Driven two-photon Jaynes–Cummings model: fifth level of a sector

A doublet (σz = ±1, σ₊ = σ₋† = |↑⟩⟨↓|) couples to an untruncated oscillator a. In units of a's quantum,
H = a†a + 0.25σz + 0.3(a²σ₊ + a†²σ₋) + 1.5(σ₊ + σ₋).
Enclose the fifth-lowest eigenvalue E among the states that H connects to |1,↓⟩ (one quantum).

Bounds are rounded outwards (lower ones down, upper ones up). Gaps come from the printed numbers.

a²σ₊ annihilates |1,↓⟩, and σ₊ and a†²σ₋ alternately generate |1,↓⟩, |1,↑⟩, |3,↓⟩, |3,↑⟩, |5,↓⟩, …. In this chain d(n) = ⟨n|H|n⟩ and β(n) = ⟨n−1|H|n⟩², counting sites from 0.
|2j+1,↓⟩: d(2j) = (2j+1) − 0.25 = 2j + 0.75, β(2j) = 0.09(2j+1)(2j).
|2j+1,↑⟩: d(2j+1) = (2j+1) + 0.25 = 2j + 1.25, β(2j+1) = 2.25.
Thus d = 0.75, 1.25, 2.75, 3.25, 4.75, 5.25, 6.75, 7.25, … and β = 0, 2.25, 0.54, 2.25, 1.8, 2.25, 3.78, 2.25, ….

For any weight q > 0, a link can lower the energy by at most qψ(n)² + (β/q)ψ(n−1)², by a completed square. So H ≥ diag R, with R(n) = d(n) − q(n) − β(n+1)/q(n+1) and q(0) = 0. For the tail, q(2j) = 0.4(2j+1) and q(2j+1) = 2.5 give, for n ≥ 1,
R(2j) = 2j + 0.75 − 0.4(2j+1) − 0.9 = 1.2j − 0.55,
R(2j+1) = 2j + 1.25 − 2.5 − 0.225(2j+2) = 1.55j − 1.7.
Beyond site 12, R(n) ≥ R(13) = 7.6 ≥ x = 4.126, so there the pivots of H − x, eliminated inwards by p(n) = d(n) − x − β(n+1)/p(n+1), are at least q(n). From q(13) = 2.5, rounding down:
p(12): 8.624 − 2.25/2.5 → 7.724
p(11): 7.124 − 14.04/7.724 → 5.306
p(10): 6.624 − 2.25/5.306 → 6.199
p(9): 5.124 − 9.9/6.199 → 3.526
p(8): 4.624 − 2.25/3.526 → 3.985
p(7): 3.124 − 6.48/3.985 → 1.497
p(6): 2.624 − 2.25/1.497 → 1.12
p(5): 1.124 − 3.78/1.12 → −2.251
p(4): 0.624 + 2.25/2.251 → 1.623
p(3): −0.876 − 1.8/1.623 → −1.986
p(2): −1.376 + 2.25/1.986 → −0.244
p(1): −2.876 + 0.54/0.244 → −0.663
p(0): −3.376 + 2.25/0.663 → 0.017
With four negative pivots, Sylvester's law of inertia allows at most four levels below x, so E ≥ 4.126.

Cutting the chain after site 12 can only raise each level (Ritz). At x = 4.128, rounding up:
p(12): 8.622 → 8.622
p(11): 7.122 − 14.04/8.622 → 5.494
p(10): 6.622 − 2.25/5.494 → 6.213
p(9): 5.122 − 9.9/6.213 → 3.529
p(8): 4.622 − 2.25/3.529 → 3.985
p(7): 3.122 − 6.48/3.985 → 1.496
p(6): 2.622 − 2.25/1.496 → 1.118
p(5): 1.122 − 3.78/1.118 → −2.259
p(4): 0.622 + 2.25/2.259 → 1.619
p(3): −0.878 − 1.8/1.619 → −1.989
p(2): −1.378 + 2.25/1.989 → −0.246
p(1): −2.878 + 0.54/0.246 → −0.682
p(0): −3.378 + 2.25/0.682 → −0.078
Five are negative, so E < 4.128.

Likewise, with more digits and enough sites to converge, for levels 1 to 6:
level | uncoupled | lower | upper
1 | 0.75 | −0.6071 | −0.6070
2 | 1.25 | 1.1466 | 1.1467
3 | 2.75 | 2.4206 | 2.4207
4 | 3.25 | 2.9821 | 2.9822
5 | 4.75 | 4.1269 | 4.1270
6 | 5.25 | 4.8970 | 4.8971
Levels 3 and 4 stay at least 0.561 apart.

Levels 4 to 6 have the mean spacing D ≈ 0.957. Each row is a separate certificate, whose pivots keep more digits than the worked ones.
last site kept | lower (pivots) | upper (chain cut there) | gap/D | time
4 | 1.40 (tail) | 5.78 | 4.6 | 3 ms
5 | 2.95 (tail) | 4.81 | 1.9 | 3 ms
7 | 4.09 | 4.26 | 0.18 | 3 ms
10 | 4.1254 | 4.1280 | 0.0027 | 3 ms
12 | 4.126925 | 4.126967 | 4.4e-5 | 4 ms
15 | 4.126953395 | 4.126953427 | 3.3e-8 | 5 ms
(tail): set by the least R further out.

The uncertified eigenvector's largest weights are 28% on |3,↓⟩, 16% on |3,↑⟩ and 15% on |7,↑⟩, with ⟨a†a⟩ ≈ 4.86 and ⟨σz⟩ ≈ −0.207.